Four estimates tested against bounds for a lattice exciton on a star with three arms

The bonds ⟨ij⟩ are 1–2, 1–3, 1–4. An electron hops with amplitude −t and a hole with −t′. They have energy U on the same site and V on bonded sites. On which side of the lowest eigenvalue E₀ do the usual estimates from three moments of a state φ fall?
  (a) t = 1; t′ = 4; U = −4; V = −2; φ is spread over all configurations
  (b) t = 3; t′ = 2; U = −3; V = 0; φ is built from a configuration of lowest energy
  (c) t = 1; t′ = 3; U = −8; V = −2; φ is built from a configuration of lowest energy

Bounds are rounded outwards (lower ones down, upper ones up), while estimates and Ritz values are rounded to the nearest. Percentages come from the rounded numbers as printed.

(a) Let ψ depend on the particles' sites, in the order named. No off-diagonal element is positive, so by Perron–Frobenius some ground state is nonnegative and has every symmetry. Up to the site permutations (2 3 4) and (2 3), the amplitudes (with their weights) are ψ₁ on [1,1] (1), ψ₂ on [1,2] (3), ψ₃ on [2,1] (3), ψ₄ on [2,2] (3), ψ₅ on [2,3] (6). The weight w counts the configurations that share an amplitude. H is symmetric for the squared norm Σ wψ², and ⟨H⟩ = Σ wψ(Hψ)/Σ wψ². On the amplitudes, H acts as
  (Hψ)₁ = −4ψ₁ − 12ψ₂ − 3ψ₃
  (Hψ)₂ = −4ψ₁ − 2ψ₂ − ψ₄ − 2ψ₅
  (Hψ)₃ = −ψ₁ − 2ψ₃ − 4ψ₄ − 8ψ₅
  (Hψ)₄ = −ψ₂ − 4ψ₃ − 4ψ₄
  (Hψ)₅ = −ψ₂ − 4ψ₃

φ = (1, 1, 1, 1, 1) has Hφ = (−19, −9, −15, −9, −5) and H²φ = (229, 113, 125, 105, 69). Its means of H, H² and H³ are −148/16, 1672/16, −17932/16, so its energy is η = −37/4, with variance σ² = 303/16 and third central moment κ = 6279/32. In the span of φ and Hφ, the Ritz values are η + y ± √(y² + σ²) with y = κ/(2σ²), here −411/101 ± √(4380649/163216 + 303/16) ≈ −10.835, 2.697, and φ's squared overlap with the lower state is p = [1 + y/√(y² + σ²)]/2 ≈ 0.883.

For any positive ψ, the lowest level is a weighted average of the entry-by-entry ratios Hψ/ψ, as the overlap of ψ with that nonnegative ground state shows. So the least ratio is a lower bound (Barta), while ⟨H⟩ is an upper bound. ψ = (38, 19, 15, 11, 7) gives Hψ = (−425, −215, −168, −123, −79), with ratios of about −11.18, −11.32, −11.2, −11.18, −11.29. The least gives E₀ ≥ −215/19 ≥ −11.3158, and ⟨H⟩ = (−16150 − 12255 − 7560 − 4059 − 3318)/(1444 + 1083 + 675 + 363 + 294) ≤ −11.2314.

Hence −11.3158 ≤ E₀ ≤ −11.2314, a gap of 1.2% of the trial energy's depth below the best unsymmetrized configuration (at −4). Numerically (uncertified) E₀ ≈ −11.2317, so the lower bound has over 99% of the slack.

Set against that enclosure, the estimates from φ (with the Ritz values and p unrounded) are
  Weinstein, η − σ: −13.602, below E₀
  Temple, η − σ²/(β − η) with the upper Ritz value for β: −10.835, above E₀
  Davidson, which multiplies the lower Ritz value's gain on η by 2 − p: −11.021, above E₀
  connected moments, η − σ⁴/κ: −11.078, above E₀
Temple's formula has returned the lower Ritz value, an upper bound: it needs a β that is at most the second level.

(b) Now
  (Hψ)₁ = −3ψ₁ − 6ψ₂ − 9ψ₃
  (Hψ)₂ = −2ψ₁ − 3ψ₄ − 6ψ₅
  (Hψ)₃ = −3ψ₁ − 2ψ₄ − 4ψ₅
  (Hψ)₄ = −3ψ₂ − 2ψ₃ − 3ψ₄
  (Hψ)₅ = −3ψ₂ − 2ψ₃

φ = (1, 0, 0, 0, 0) has Hφ = (−3, −2, −3, 0, 0) and H²φ = (48, 6, 9, 12, 12). Its means of H, H² and H³ are −3, 48, −261, so η = −3, with σ² = 39 and κ = 117. The Ritz values are −3/2 ± √(9/4 + 39) ≈ −7.923, 4.923, and p ≈ 0.617.

ψ = (60, 27, 28, 20, 14) gives Hψ = (−594, −264, −276, −197, −137), with ratios of about −9.9, −9.78, −9.86, −9.85, −9.79. The least gives E₀ ≥ −99/10 = −9.9, and ⟨H⟩ = (−35640 − 21384 − 23184 − 11820 − 11508)/(3600 + 2187 + 2352 + 1200 + 1176) ≤ −9.8465.

Hence −9.9 ≤ E₀ ≤ −9.8465, a gap of 0.78% of the trial energy's depth below the best unsymmetrized configuration (at −3). Numerically E₀ ≈ −9.8468, so the lower bound has over 99% of the slack.

Set against that enclosure, the estimates from φ (with the Ritz values and p unrounded) are
  Weinstein: −9.245, above E₀
  Temple: −7.923, above E₀
  Davidson: −9.809, above E₀
  connected moments: −16.000, below E₀
Weinstein's interval η ± σ always holds some level, but here not the lowest.

(c) Now
  (Hψ)₁ = −8ψ₁ − 9ψ₂ − 3ψ₃
  (Hψ)₂ = −3ψ₁ − 2ψ₂ − ψ₄ − 2ψ₅
  (Hψ)₃ = −ψ₁ − 2ψ₃ − 3ψ₄ − 6ψ₅
  (Hψ)₄ = −ψ₂ − 3ψ₃ − 8ψ₄
  (Hψ)₅ = −ψ₂ − 3ψ₃

φ = (1, 0, 0, 0, 0) has Hφ = (−8, −3, −1, 0, 0) and H²φ = (94, 30, 10, 6, 6). Its means of H, H² and H³ are −8, 94, −1052, so η = −8, with σ² = 30 and κ = 180. The Ritz values are −5 ± √(9 + 30) ≈ −11.245, 1.245, and p ≈ 0.740.

ψ = (54, 19, 13, 15, 5) gives Hψ = (−642, −225, −155, −178, −58), with ratios of about −11.89, −11.84, −11.92, −11.87, −11.6. The least gives E₀ ≥ −155/13 ≥ −11.9231, and ⟨H⟩ = (−34668 − 12825 − 6045 − 8010 − 1740)/(2916 + 1083 + 507 + 675 + 150) ≤ −11.8716.

Hence −11.9231 ≤ E₀ ≤ −11.8716, a gap of 1.3% of the trial energy's depth below the best unsymmetrized configuration (at −8). Numerically E₀ ≈ −11.8719, so the lower bound has over 99% of the slack.

Set against that enclosure, the estimates from φ (with the Ritz values and p unrounded) are
  Weinstein: −13.477, below E₀
  Temple: −11.245, above E₀
  Davidson: −12.088, below E₀
  connected moments: −13.000, below E₀